Exactly solvable pieces for the mixed-spin (3/2, 1) Heisenberg model on the two-sublattice hyperoctagon lattice

Spins 3/2 (A sites) and 1 (B sites) sit on the infinite hyperoctagon lattice (the cubic three-coordinated net (10,3)-a). Its 3D cell has eight sites (A1 to A4, B1 to B4), and B3(0,0,−1) is B3 shifted by (0,0,−1) cells. Each cell's twelve bonds are equivalent, with J = 1: A1–B1, A1–B2, A1–B3, A2–B1, A2–B3(0,0,−1), A2–B4, A3–B2(1,0,0), A3–B3, A3–B4(0,−1,1), A4–B1, A4–B2(0,1,0), A4–B4(−1,0,0).
H = Σ J Sᵢ·Sⱼ counts each bond once, with ħ = 1. Bound the ground-state energy per site, e.

Decimal bounds are rounded outwards (lower ones down, upper ones up). Gaps and percentages come from the printed numbers.

Let c be the mean of ⟨S·S⟩ over the bonds. There are 3/2 bonds per site, so e = (3/2)c. An operator inequality on a small piece, averaged over its symmetry copies, constrains c in any state. Minimizing e under such constraints gives a lower bound. A piece's sites are numbered as listed, and a sum of spins shares its letter with its quantum number.

Single bonds allow −5/2 ≤ c ≤ 3/2 for spins 1 and 3/2, so e ≥ −15/4, with the optimum c = −5/2.

Stars.
(a) On the three-arm star {B1, A1, A2, A4}, K = S₂+S₃+S₄ and T = S₁+K give S₁·K = (1/2)T(T+1) − (1/2)K(K+1) − 1, with minimum −11/2 at (K, T) = (9/2, 7/2) (next −9/2 at (7/2, 5/2), then −7/2 at (5/2, 3/2)). Its three bonds give 3c ≥ −11/2, which the last optimum's −15/2 violates.
By (a), e = (1/2)(3c) ≥ −11/4, now at c = −11/6.

Trial states give upper bounds.
Put B1, B2, B3 and B4 down and A1, A2, A3 and A4 up in every cell. Then 12 of 12 bonds are antiparallel, so c = −3/2 and e ≤ −9/4 = −2.25.
On each antiparallel bond, with i up and j down, now apply exp(−2iθ SˣᵢSʸⱼ), and write s = sin θ, u = cos θ. These gates commute, and a partner of spin S shortens a site's mean spin by u^(2S). Summing 2S over a site's partners gives m = 6 (A1, A2, A3, A4) and 9 (B1, B2, B3, B4). With g = uᵐ⁻¹, a gated bond's ⟨S·S⟩ is multiplied by gᵢgⱼ + s(gᵢ + gⱼ):
  c = −(3/2)u¹³ − (3/2)su⁵ − (3/2)su⁸
At s = 0.14, c ≈ −1.71278 and e ≤ −2.5691.

Each row keeps the pieces above it, except in the last column. Gaps run from the exact fractions above to the −2.5691 of the gated state, relative to its magnitude.
pieces added | inequalities kept for these pieces (the strongest for each left side) | e ≥ | gap | e ≥ from these and single bonds
single bonds | 2 | −3.7500 | 46% | −3.7500
stars | 1 | −2.7500 | 7.0% | −2.7500

So −2.7500 ≤ e ≤ −2.5691.